Glauber dynamics of the Ising antiferromagnet in a field on the diamond lattice

Every site of the diamond lattice (each site has 4 neighbours) has a spin + or −. A configuration's weight has a factor 3/5 per bond with equal spins and 3 per +. At rate 1 each site is redrawn given the rest. Bound the generator's least nonzero decay rate Δ, for all large periodic systems whose sides are multiples of 6 cells.

All bounds and ranges are rounded outwards (lower limits down, upper ones up). The percentage width comes from the printed bounds.

Dobrushin's bound. A one-site difference between two coupled copies heals at rate 1. It spreads to a neighbour no faster than its influence, the total variation by which it changes that neighbour's law. So Δ ≥ 1 − Σ influence. Throughout, outside neighbours are treated as independent, even if shared or adjacent, which only adds cases. A site's law, as one neighbour (the partner) changes, with one row for each value of its odds:
other neighbours | odds +:− without the partner | P(+) if the partner is +, − | influence
+++ | 81:125 | 243/868, 27/52 | 675/2821
++− | 9:5 | 27/52, 3/4 | 3/13
+−− | 5:1 | 3/4, 25/28 | 1/7
−−− | 125:9 | 25/28, 625/652 | 75/1141
With the largest influences rounded up, 1 − (4·0.2393) gives Δ ≥ 0.0428.

Pairs. Minus the generator is a sum H of projectors hₓ = 1 − (conditional average over site x), which commute unless adjacent, so H² ≥ H + Σ{h,h′} over bonds. Also {h,h′} ≥ −c(h + h′), with c the two sites' maximal correlation given the rest. The largest distinct values:
their odds without each other | joint weights | c²
81:125, 81:125 | [[6561,16875], [16875,15625]] | 0.05725
So the largest c equals the largest influence, and this gains nothing on Dobrushin.

The coefficient of h may depend on the other sites, which h leaves alone. An exact check shows {h,h′} + ah + a′h′ ≥ 0 with these a, listed by the site's odds without its partner, for partner +, −:
81:125 → 0.213, 0.256; 125:9 → 0.059, 0.213; 9:5 → 0.198, 0.299; 5:1 → 0.126, 0.264
Over its bonds, a site's a add up to 4·0.213 = 0.852 amid ++++; 0.256 + 3·0.198 = 0.85 amid +++−; 2·0.299 + 2·0.126 = 0.85 amid ++−−; 0.059 + 3·0.264 = 0.851 amid +−−−; 4·0.213 = 0.852 amid −−−−. The largest possible sum is 0.852, so Δ ≥ 0.148.

Clusters. A semidefinite program shares the products in H² among the bonds and the connected sets of k sites, so that each set's Σb{h,h′} + Σah is ≥ 0 for every boundary. Then Δ ≥ 1 − Σa, summed over the sets that contain a site.
k | shapes | boundary cases | Δ ≥ (each a constant) | Δ ≥ (each a depends on the neighbours) | unknowns in the latter | seconds
2 | 1 | 10 | 0.0428 | 0.151 | 8 | 0.01
3 | 1 | 40 | 0.0532 | 0.173 | 27 | 0.05
4 | 2 | 128 | 0.0988 | 0.183 | 50 | 0.7
5 | 3 | 519 | 0.150 | 0.191 | 105 | 22
Without the positive products of non-neighbours, k = 5 gives 0.172.

Upper bound. Δ ≤ ⟨H²⟩/⟨H⟩ for any test function. Take Σεₓuₓ, with u = 1, −1 on +, − and ε alternating in sign. With dₓ = hₓuₓ, the ratio is 1 + 2Σ_bonds Re(ε*ε′)⟨dd′⟩/Σ_sites |ε|²⟨d²⟩. Each average lies between its extremes over all boundary conditions of a surrounding patch:
patch | ⟨d²⟩ | ⟨dd′⟩ | Δ ≤
8 sites (0.01 s) | 0.512 to 0.891 | 0.087 to 0.211 | 0.610
10 sites (0.01 s) | 0.522 to 0.883 | 0.088 to 0.209 | 0.602
14 sites (0.02 s) | 0.541 to 0.86 | 0.094 to 0.203 | 0.563
20 sites (0.4 s) | 0.571 to 0.851 | 0.101 to 0.191 | 0.526
Per cell, the last is 1 + (−8·0.101)/(2·0.851). So 0.191 ≤ Δ ≤ 0.526, a width of 64% of the upper bound.